Weighted cluster bounds for the infinite-U Hubbard model on the dimerized chain at n = 3/8

Spin-½ electrons move on an infinite one-dimensional lattice with sites A and B in each cell, and the operators c are projected so that no site is doubly occupied. Each cell's bonds, with the far end's cell offset in brackets, are of two types:
  α (strong): A–B, with t = 1
  β (weak): B–A(1), with t = 0.8
Each site has two bonds.

  H = −Σ_bonds t T_ij,

with T_ij = Σ_σ (c†_iσ c_jσ + h.c.) and n_i = n_i↑ + n_i↓. There are n = 3/8 electrons per site, or 3/4 per cell, and e is the ground-state energy per site. How well do clusters of 2 to 10 sites bound e from below?

Bounds are rounded outwards (lower ones down, upper ones up). Unless stated otherwise, gaps and percentages come from the printed numbers.

Single bonds. Sharing each site's terms equally among its bonds writes H − μ Σ n_i, with μ = −1.6, as a sum of two-site operators h.
  α, 1 per cell: h = −T_12 + 0.8(n_1 + n_2). With N = 0 to 2 electrons the lowest levels are 0, −0.2 and 1.6.
  β, 1 per cell: h = −0.8 T_12 + 0.8(n_1 + n_2). The levels are 0, 0 and 1.6.
A cell has ⟨Σ n_i⟩ = 0.75, so e ≥ [−0.2 + 0 − 1.6 × 0.75]/2 = −0.7000.

Upper bounds come from trial states. Uncorrelated sites, filled at random, have energy 0. A Fermi sea with one fixed spin direction on each site (a net spin of 0.19 per site) gives e ≤ −0.53176. Matrix-product states of bond dimension 16 and 40 give e ≤ −0.53170 and −0.53176. A gap is the distance from a lower bound to −0.53176, relative to the energy 0.53176 gained over the uncorrelated sites.

Anderson's clusters. Averaging a ground state over the lattice's symmetries keeps its energy and gives equivalent terms equal means. All sites are equivalent. So if a cluster operator h has the same total coefficient, for each type of term, as one cell of H − μ Σ n_i, then 2e − 0.75μ = ⟨h⟩, which is at least the lowest level λ of h over all sectors of particle number and Sᶻ. Each bound has its own best μ, and a cluster's means refer to a mixture of the lowest states of h with the right density. The table gives the lower bound on e when each total is shared equally, and when the shares are optimized. Sites are named by position, so B1 is site B of cell 1.
row | sites | bonds | largest sector | equal weights | optimized | gap | seconds
(a) | A0 B0 A1 | 1α 1β | 6 | −0.64032 | −0.61734 | 16% | <0.1
(b) | A0 B0 A1 B1 | 2α 1β | 12 | −0.58024 | −0.56450 | 6.2% | <0.1
(c) | A0 B0 A1 B1 A2 | 2α 2β | 30 | −0.59101 | −0.56175 | 5.6% | <0.1
(d) | A0 B0 A1 B1 A2 B2 | 3α 2β | 90 | −0.57057 | −0.55000 | 3.4% | <0.1
(e) | A0 B0 A1 B1 A2 B2 A3 | 3α 3β | 210 | −0.56519 | −0.54523 | 2.5% | 0.2
(f) | A0 B0 A1 B1 A2 B2 A3 B3 | 4α 3β | 560 | −0.56809 | −0.54522 | 2.5% | 0.3
(g) | A0 B0 A1 B1 A2 B2 A3 B3 A4 | 4α 4β | 1680 | −0.55810 | −0.54042 | 1.6% | 1
(h) | A0 B0 A1 B1 A2 B2 A3 B3 A4 B4 | 5α 4β | 4200 | −0.55344 | −0.53896 | 1.4% | 5
With equal weights (c) and (f) each lose to some smaller cluster. Optimized, (d) with 6 sites beats every equal-weight row.

Number the sites as listed, from 1. Row (a) has bonds α 12, β 23. Its optimized weights, at μ = −0.36, round to
  h = −T_12 − 0.8 T_23 + 0.12 n_1 + 0.68 n_2 − 0.08 n_3.
With 0, 1, 2, … electrons the lowest levels are about 0.00, −0.965, −0.963, 0.72. The proved minimum gives e ≥ [−0.96494 − 0.36 × 0.75]/2 = −0.61747. A separate certificate, not shown, has less rounded coefficients, and its own minimum over all particle numbers gives −0.61734.

Row (c) has bonds α 12 34, β 23 45. Its optimized weights, at μ = −0.91, round to
  h = −0.37 T_12 − 0.63 T_34 − 0.62 T_23 − 0.18 T_45 + 0.21 n_1 + 0.48 n_2 + 0.61 n_3 + 0.41 n_4 + 0.11 n_5.
The levels are about 0.00, −0.438, −0.441, −0.27, 0.37, 1.82. The proved minimum gives e ≥ [−0.44148 − 0.91 × 0.75]/2 = −0.56199. A separate certificate with less rounded coefficients gives −0.56175.

Row (d) has bonds α 12 34 56, β 23 45. Its optimized weights, at μ = −0.63, round to
  h = −0.42(T_12 + T_56)/2 − 0.58 T_34 − 0.8(T_23 + T_45)/2 + 0.09(n_1 + n_6)/2 + 0.42(n_2 + n_5)/2 + 0.75(n_3 + n_4)/2.
The levels are about 0.00, −0.47, −0.628, −0.627, −0.40, 0.12, 1.26. The proved minimum gives e ≥ [−0.62760 − 0.63 × 0.75]/2 = −0.55005. A separate certificate with less rounded coefficients gives −0.55000.

Row (g) has bonds α 12 34 56 78, β 23 45 67 89. In its certificate, at μ = −0.7, h is the sum over rows of the coefficient times the average of the operators.
operators | equal share | mean at equal shares (uncertified) | optimized coefficient, rounded
T_ij on α bonds, total −1:
  T_12 | 1/4 | 0.75 | −0.08
  T_34 | 1/4 | 0.61 | −0.32
  T_56 | 1/4 | 0.68 | −0.4
  T_78 | 1/4 | 0.70 | −0.2
T_ij on β bonds, total −0.8:
  T_23 | 1/4 | 0.54 | −0.16
  T_45 | 1/4 | 0.55 | −0.32
  T_67 | 1/4 | 0.46 | −0.26
  T_89 | 1/4 | 0.60 | −0.06
n_i, total 1.4:
  n_1 | 1/9 | 0.34 | 0.03
  n_2 | 1/9 | 0.46 | 0.08
  n_3 | 1/9 | 0.36 | 0.19
  n_4 | 1/9 | 0.39 | 0.25
  n_5 | 1/9 | 0.40 | 0.29
  n_6 | 1/9 | 0.39 | 0.27
  n_7 | 1/9 | 0.36 | 0.18
  n_8 | 1/9 | 0.46 | 0.1
  n_9 | 1/9 | 0.22 | 0.01
The levels are about 0.00, −0.34, −0.50, −0.557, −0.555, −0.50, −0.34, −0.01, 0.54, 1.40. The proved minimum gives e ≥ [−0.55655 − 0.7 × 0.75]/2 ≥ −0.54078. A separate certificate with less rounded coefficients gives −0.54042. Equal weights let ⟨n_8⟩ exceed ⟨n_9⟩ by 0.24, and the optimum brings both to about 0.38.

Reweighting (g) gains 0.01768, or 67% of its gap at equal weights. By the unrounded bounds of separate runs, reweighting only n_i gives 40% of that gain and only T_ij gives 17%.

The gap 0.00866 of (g) splits among the terms of H by the difference of their uncertified means:
term | coefficient per site | mean in the bound | in the best trial state | part of the gap
T_ij on α bonds | −0.5 | 0.6397 | 0.6337 | 0.0030
T_ij on β bonds | −0.4 | 0.5515 | 0.5373 | 0.0057

Result: −0.53896 ≤ e ≤ −0.53176, a gap of 1.4%. The lower bound comes from row (h), by a separate certificate that is not shown.